Local energies for Rydberg atoms with blockade on a strip of five triangles

The bonds ⟨ij⟩ are 1–2, 1–3, 2–3, 2–4, 3–4, 3–5, 4–5, 4–6, 5–6, 5–7, 6–7. Each atom is 0 or 1 (excited, at energy δ), and bonded atoms are never both excited. Each allowed flip has amplitude −g. Enclose the lowest eigenvalue E₀ for
  (a) g = 1; δ = 1
  (b) g = 2 on sites 1, 4, 7 and 1 elsewhere; δ = 2 on site 4, −1 on sites 3, 5 and −4 elsewhere

Bounds are rounded outwards (lower ones down, upper ones up). Percentages come from the rounded numbers as printed.

(a) No off-diagonal element is positive, so by Perron–Frobenius some ground state is nonnegative and has every symmetry. Up to the site permutation (1 7)(2 6)(3 5), the amplitudes (with their weights) are ψ₁ on 0000000 (1), ψ₂ on 1000000 (2), ψ₃ on 0100000 (2), ψ₄ on 0010000 (2), ψ₅ on 0001000 (1), ψ₆ on 1001000 (2), ψ₇ on 1000100 (2), ψ₈ on 1000010 (2), ψ₉ on 1000001 (1), ψ₁₀ on 0100100 (2), ψ₁₁ on 0100010 (1), ψ₁₂ on 1001001 (1). The weight w counts the configurations that share an amplitude. H is symmetric for the squared norm Σ wψ², and ⟨H⟩ = Σ wψ(Hψ)/Σ wψ². On the amplitudes, H acts as
  (Hψ)₁ = −2ψ₂ − 2ψ₃ − 2ψ₄ − ψ₅
  (Hψ)₂ = −ψ₁ + ψ₂ − ψ₆ − ψ₇ − ψ₈ − ψ₉
  (Hψ)₃ = −ψ₁ + ψ₃ − ψ₈ − ψ₁₀ − ψ₁₁
  (Hψ)₄ = −ψ₁ + ψ₄ − ψ₇ − ψ₁₀
  (Hψ)₅ = −ψ₁ + ψ₅ − 2ψ₆
  (Hψ)₆ = −ψ₂ − ψ₅ + 2ψ₆ − ψ₁₂
  (Hψ)₇ = −ψ₂ − ψ₄ + 2ψ₇
  (Hψ)₈ = −ψ₂ − ψ₃ + 2ψ₈
  (Hψ)₉ = −2ψ₂ + 2ψ₉ − ψ₁₂
  (Hψ)₁₀ = −ψ₃ − ψ₄ + 2ψ₁₀
  (Hψ)₁₁ = −2ψ₃ + 2ψ₁₁
  (Hψ)₁₂ = −2ψ₆ − ψ₉ + 3ψ₁₂
The row sums are −7, −4, −3, −2, −2, −1, 0, 0, −1, 0, 0, 0, so E₀ ≥ −7 (Gershgorin).

For any positive ψ, the lowest level is a weighted average of the entry-by-entry ratios Hψ/ψ, as the overlap of ψ with that nonnegative ground state shows. So the least ratio is a lower bound (Barta), while ⟨H⟩ is an upper bound. ψ = (6, 3, 3, 2, 3, 2, 1, 2, 2, 1, 2, 1) gives Hψ = (−19, −10, −8, −6, −7, −3, −3, −2, −3, −3, −2, −3), with ratios of about −3.17, −3.33, −2.67, −3, −2.33, −1.5, −3, −1, −1.5, −3, −1, −3. The least gives E₀ ≥ −10/3 ≥ −3.3334, and ⟨H⟩ = (−114 − 60 − 48 − 24 − 21 − 12 − 6 − 8 − 6 − 6 − 4 − 3)/(36 + 18 + 18 + 8 + 9 + 8 + 2 + 8 + 4 + 2 + 4 + 1) = −156/59 ≤ −2.6440.

ψ = (10, 5, 4, 4, 4, 3, 2, 2, 3, 2, 2, 2) gives Hψ = (−30, −15, −12, −10, −12, −5, −5, −5, −6, −4, −4, −3), with ratios of about −3, −3, −3, −2.5, −3, −1.67, −2.5, −2.5, −2, −2, −2, −1.5. The least gives E₀ ≥ −3, and ⟨H⟩ = (−300 − 150 − 96 − 80 − 48 − 30 − 20 − 20 − 18 − 16 − 8 − 6)/(100 + 50 + 32 + 32 + 16 + 18 + 8 + 8 + 9 + 8 + 4 + 4) = −792/289 ≤ −2.7404.

Hence −3 ≤ E₀ ≤ −2.7404, a gap of 9.5% of the trial energy's depth below the best unsymmetrized configuration (at 0). Numerically (uncertified) E₀ ≈ −2.7891, so the lower bound has 81% of the slack.

(b) Now
  (Hψ)₁ = −4ψ₂ − 2ψ₃ − 2ψ₄ − 2ψ₅
  (Hψ)₂ = −2ψ₁ − 4ψ₂ − 2ψ₆ − ψ₇ − ψ₈ − 2ψ₉
  (Hψ)₃ = −ψ₁ − 4ψ₃ − 2ψ₈ − ψ₁₀ − ψ₁₁
  (Hψ)₄ = −ψ₁ − ψ₄ − 2ψ₇ − ψ₁₀
  (Hψ)₅ = −2ψ₁ + 2ψ₅ − 4ψ₆
  (Hψ)₆ = −2ψ₂ − 2ψ₅ − 2ψ₆ − 2ψ₁₂
  (Hψ)₇ = −ψ₂ − 2ψ₄ − 5ψ₇
  (Hψ)₈ = −ψ₂ − 2ψ₃ − 8ψ₈
  (Hψ)₉ = −4ψ₂ − 8ψ₉ − 2ψ₁₂
  (Hψ)₁₀ = −ψ₃ − ψ₄ − 5ψ₁₀
  (Hψ)₁₁ = −2ψ₃ − 8ψ₁₁
  (Hψ)₁₂ = −4ψ₆ − 2ψ₉ − 6ψ₁₂
The row sums are −10, −12, −9, −5, −4, −8, −8, −11, −14, −7, −10, −12, so E₀ ≥ −14.

ψ = (2, 3, 2, 1, 1, 2, 1, 2, 6, 1, 2, 4) gives Hψ = (−20, −35, −17, −6, −10, −20, −10, −23, −68, −8, −20, −44), with ratios of about −10, −11.67, −8.5, −6, −10, −10, −10, −11.5, −11.33, −8, −10, −11. The least gives E₀ ≥ −35/3 ≥ −11.6667, and ⟨H⟩ = (−40 − 210 − 68 − 12 − 10 − 80 − 20 − 92 − 408 − 16 − 40 − 176)/(4 + 18 + 8 + 2 + 1 + 8 + 2 + 8 + 36 + 2 + 4 + 16) = −1172/109 ≤ −10.7522.

ψ = (5, 9, 3, 1, 3, 5, 2, 5, 18, 1, 2, 11) gives Hψ = (−50, −99, −30, −11, −24, −56, −21, −55, −202, −9, −22, −122), with ratios of about −10, −11, −10, −11, −8, −11.2, −10.5, −11, −11.22, −9, −11, −11.09. The least gives E₀ ≥ −101/9 ≥ −11.2223, and ⟨H⟩ = (−250 − 1782 − 180 − 22 − 72 − 560 − 84 − 550 − 3636 − 18 − 44 − 1342)/(25 + 162 + 18 + 2 + 9 + 50 + 8 + 50 + 324 + 2 + 4 + 121) = −1708/155 ≤ −11.0193.

Hence −11.2223 ≤ E₀ ≤ −11.0193, a gap of 6.7% of the trial energy's depth below the best unsymmetrized configuration (at −8). Numerically E₀ ≈ −11.0524, so the lower bound has 84% of the slack.